Hydrogen in a hard sphere with a square-planar field, an electric field and a magnetic field

In atomic units and without spin, H = ½(p + A)² − 1/r + 0.1(x⁴ − 6x²y² + y⁴) + 2z, with A = ½(−y, x, 0), in the continuum ball r < 2, with ψ = 0 at its wall. Enclose E, the lowest level with L_z ≡ 2 mod 4. Levels are counted within that sector.

Bounds are rounded outwards (lower ones and floors down, upper ones up). Gaps come from the printed numbers.

Split off U = 0.1(x⁴ − 6x²y² + y⁴) + 2z + 0.125(x² + y²), which is at least −1.6 − 4 = −5.6 in the ball. The rest, including ½L_z, separates, and local energies bound its first levels:
level | orbital (m) | at least | with U = −5.6
1 | 3d (−2) | 2.327 | −3.273
2 | 3d (2) | 4.327 | −1.273
3 | 4f (−2) | 4.342 | −1.258
4 | 4f (2) | 6.342 | 0.742
5 | 5g (−2) | 6.646 | 1.046
6 | 4d (−2) | 8.314 | 2.714
7 | 5g (2) | 8.646 | 3.046
8 | 6h (−2) | 9.245 | 3.645
9 | 7i (−6) | 10.139 | 4.539
10 | 4d (2) | 10.314 | 4.714
11 | 6h (2) | 11.245 | 5.645
12 | 5f (−2) | 11.631 | 6.031

Try f = r²(2 − r)Y(2, −2), where Y(ℓ, m) are normalized spherical harmonics with Condon–Shortley signs.
  (x⁴ − 6x²y² + y⁴)Y(2, −2) = r⁴[(8/21)Y(2, 2) − (16√3/231)Y(4, 2) + (0.017970)Y(6, 2) + (4√10010/1001)Y(6, −6)], and ⟨r⁴⟩ = 672/143.
  zY(2, −2) = r[(√7/7)Y(3, −2)], and ⟨r⟩ = 7/5.
  (x² + y²)Y(2, −2) = r²[(6/7)Y(2, −2) − (2√3/21)Y(4, −2)], and ⟨r²⟩ = 112/55.
With ⟨½p²⟩ = 9/2 and ⟨1/r⟩ = 3/4, E ≤ 4.5 − 0.75 − 1 + 12/55 ≤ 2.969, and the variance is 10.17. Temple's bound E ≥ ⟨H⟩ − variance/(ρ − ⟨H⟩) needs a floor ρ under level 2 but above ⟨H⟩, and −1.273 is too low.

To raise it, replace U by sU − 5.6(1 − s), so that every level rises with s. A floor ρ for one level then stays valid at larger s. There, each negative root of (H − ρ)v = μ(H − ρ)²v in a basis gives a floor ρ + 1/μ for one of the levels below (Lehmann). With 368 polynomials, and each s chosen beforehand from their Ritz values:
s | floor used | new floors, from level 1 | seconds, given the matrices
0.05 | 6.031 for level 12 | −2.985, −0.985, −0.971, 1.029, 1.334, 3.001, 3.334, 3.933, 4.832, 5.001, 5.933 | 0.04
0.2 | 5.933 for level 11 | −2.136, −0.136, −0.114, 1.886, 2.194, 3.857, 4.195, 4.795, 5.706, 5.858 | 0.04
0.3 | 5.706 for level 9 | −1.583, 0.418, 0.453, 2.453, 2.766, 4.422, 4.767, 5.369 | 0.04
0.35 | 5.369 for level 8 | −1.310, 0.692, 0.735, 2.735, 3.051, 4.703, 5.053 | 0.04
0.4 | 5.053 for level 7 | −1.039, 0.963, 1.016, 3.017, 3.335, 4.983 | 0.04
0.65 | 4.983 for level 6 | 0.278, 2.283, 2.405, 4.408, 4.752 | 0.04
0.7 | 4.752 for level 5 | 0.535, 2.541, 2.680, 4.684 | 0.04
1 | 4.684 for level 4 | 2.031, 4.042, 4.306 | 0.04
With ρ = 4.042 as the floor for level 2, the single function f gives about 2.9682 − 10.17/1.074, so E ≥ −6.6. Three orthogonal functions, each normalized, do better:
function | row of H | row of H² | coefficient
r²(2 − r)Y(2, −2) | 2.9682, 1.8883, 1.0787 | 18.984, 49.153, 9.753 | 20
r²(2 − r)(r − 7/5)Y(2, −2) | 1.8883, 10.3244, 0.3904 | 49.153, 215.922, 11.261 | −5
r³(2 − r)Y(3, −2) | 1.0787, 0.3904, 5.3798 | 9.753, 11.261, 56.542 | −1
That mixture has ⟨H⟩ ≈ 1033.8658/426 ≈ 2.4269, ⟨H²⟩ ≈ 2940.082/426 ≈ 6.902 and variance 1.01, so 1.80 ≤ E ≤ 2.43.

Lehmann's lower bound is Temple's for the best mixture. Here it and Ritz's upper bound use polynomials in r, x, y and z that vanish at the wall, and Δ ≈ 2.01 is the distance to level 2.
degree | functions | Lehmann from 4.042 | Ritz | gap/Δ | seconds, given the matrices
3 | 2 | −6.3 | 3.0 | 4.6 | 0.004
4 | 6 | 1.84 | 2.21 | 0.18 | 0.004
5 | 12 | 1.977 | 2.057 | 0.040 | 0.005
6 | 20 | 2.010 | 2.037 | 0.013 | 0.004
7 | 32 | 2.022 | 2.033 | 0.0055 | 0.004
9 | 68 | 2.03120 | 2.03144 | 1.2e-4 | 0.006
11 | 122 | 2.031407 | 2.031420 | 6.5e-6 | 0.01
13 | 200 | 2.03141845 | 2.03141860 | 7.5e-8 | 0.03
The first floor, −1.273, is below E itself.

The best function has ⟨x⁴ − 6x²y² + y⁴⟩ ≈ −0.217 (f has 0), ⟨z⟩ ≈ −0.442 (f has 0) and ⟨x² + y²⟩ ≈ 1.37 (f has 1.75), and its largest weights are 0.8041 on Y(2, −2), 0.1769 on Y(3, −2), 0.0145 on Y(4, −2), 0.0030 on Y(2, 2) and 6.4e-4 on Y(5, −2) (uncertified).

Scaling the applied fields:
factor | steps in s | level 2's floor before | after | lower | upper
0.1 | 1 | 2.867 | 3.425 | 3.22362 | 3.22363
0.3 | 2 | 1.947 | 3.602 | 2.99774 | 2.99775
0.7 | 5 | 0.107 | 3.887 | 2.47686 | 2.47687
1 | 8 | −1.273 | 4.042 | 2.03141 | 2.03142
Factor 1.3 was skipped, as level 2's floor would lie barely above E.